Mean-field theory and entanglement in the transverse-field Ising model on the complete bipartite graph of 2 + 3 sites

Each site has a spin ½ with Pauli matrices X, Y, Z, and a string is a product of these. Is the lowest energy of a product of single-site states also a lower bound on the lowest eigenvalue E₀?
  H = Z₁Z₃ + Z₁Z₄ + Z₁Z₅ + Z₂Z₃ + Z₂Z₄ + Z₂Z₅ − 2X₁ − 2X₂ − 2X₃ − 2X₄ − 2X₅

Bounds are rounded outwards (lower ones down, upper ones up). Percentages come from the rounded numbers as printed.

Such a product, with Bloch vectors (xᵢ, yᵢ, zᵢ), has the energy E = z₁z₃ + z₁z₄ + z₁z₅ + z₂z₃ + z₂z₄ + z₂z₅ − 2x₁ − 2x₂ − 2x₃ − 2x₄ − 2x₅. Each vector has length at most 1, so with one Lagrange multiplier for each site,
  L = (8/3)(x₁² + z₁²) + (8/3)(x₂² + z₂²) + (8/3)(x₃² + z₃²) + (8/3)(x₄² + z₄²) + (8/3)(x₅² + z₅²) ≤ 40/3,
and completing the squares gives
  2E + L + 15/2 = (1/6)(4x₁ − 3)² + (1/6)(4x₂ − 3)² + (1/6)(4x₃ − 3)² + (1/6)(4x₄ − 3)² + (1/6)(4x₅ − 3)² + (1/24)(3z₁ + 3z₂ + 8z₃)² + (1/24)(3z₁ + 3z₂ + 8z₄)² + (1/24)(3z₁ + 3z₂ + 8z₅)² + (1/888)(37z₁ − 27z₂)² + (80/111)z₂².
So every product of single-site states, and every mixture of them, has E ≥ −(40/3 + 15/2)/2 = −125/12 ≥ −10.4167.

Now allow entanglement, and start from the state with X₁ = X₂ = X₃ = X₄ = X₅ = 1. With c = cos θ and s = sin θ, U = exp(iθG/2) has U†PU = cP + i·sPG if P anticommutes with G. Apply U in turn for
  G = Z₁Y₃, c₁ = 24/25, s₁ = −7/25
  G = Z₁Y₄, c₂ = 24/25, s₂ = −7/25
  G = Y₂Z₄, c₃ = 24/25, s₃ = −7/25
  G = Z₁Y₅, c₄ = 24/25, s₄ = −7/25
Only products of the fixed strings have nonzero means in the starting state, so ⟨Z₁Z₃⟩ = s₁ = −7/25, ⟨Z₁Z₄⟩ = s₂ = −7/25, ⟨Z₁Z₅⟩ = s₄ = −7/25, ⟨Z₂Z₃⟩ = s₁s₂s₃ = −343/15625, ⟨Z₂Z₄⟩ = s₃ = −7/25, ⟨Z₂Z₅⟩ = s₂s₃s₄ = −343/15625, ⟨X₁⟩ = c₁c₂c₄ = 13824/15625, ⟨X₂⟩ = c₃ = 24/25, ⟨X₃⟩ = c₁ = 24/25, ⟨X₄⟩ = c₂c₃ = 576/625, ⟨X₅⟩ = c₄ = 24/25. This gives ⟨H⟩ = −7/25 − 7/25 − 7/25 − 343/15625 − 7/25 − 343/15625 − 2·(13824/15625) − 2·(24/25) − 2·(24/25) − 2·(576/625) − 2·(24/25) ≤ −10.5365. That is 1.2% deeper than the bound on products. So mean-field theory gives no lower bound, and every ground state is entangled.

On any set of mutually anticommuting strings P, Σ⟨P⟩² ≤ 1, because the operator Σ⟨P⟩P has the mean Σ⟨P⟩² and squares to that same number. These inequalities can be added with weights. The weighted sets
  2 × {Z₁Z₃, X₁}
  3 × {Z₁Z₃, X₃}
  2 × {Z₂Z₃, X₂}
  3 × {Z₂Z₃, X₃}
  5 × {Z₁Z₄, X₄}
  4 × {Z₂Z₄, X₂}
  1 × {Z₂Z₄, X₄}
  4 × {Z₁Z₅, X₁}
  1 × {Z₁Z₅, X₅}
  5 × {Z₂Z₅, X₅}
add up to 5⟨Z₁Z₃⟩² + 5⟨Z₁Z₄⟩² + 5⟨Z₁Z₅⟩² + 5⟨Z₂Z₃⟩² + 5⟨Z₂Z₄⟩² + 5⟨Z₂Z₅⟩² + 6⟨X₁⟩² + 6⟨X₂⟩² + 6⟨X₃⟩² + 6⟨X₄⟩² + 6⟨X₅⟩² ≤ 30. By Cauchy–Schwarz, with each squared coupling divided by its coefficient in that sum,
  ⟨H⟩² ≤ 30·(1/5 + 1/5 + 1/5 + 1/5 + 1/5 + 1/5 + 4/6 + 4/6 + 4/6 + 4/6 + 4/6) = 136,
so all states have ⟨H⟩ ≥ −2√34 ≥ −11.6620.

Hence −11.6620 ≤ E₀ ≤ −10.5365, a gap of 11% of the trial energy's depth below the spectrum's mean (at 0). Numerically (uncertified) E₀ ≈ −10.8888, so the lower bound has 69% of the slack.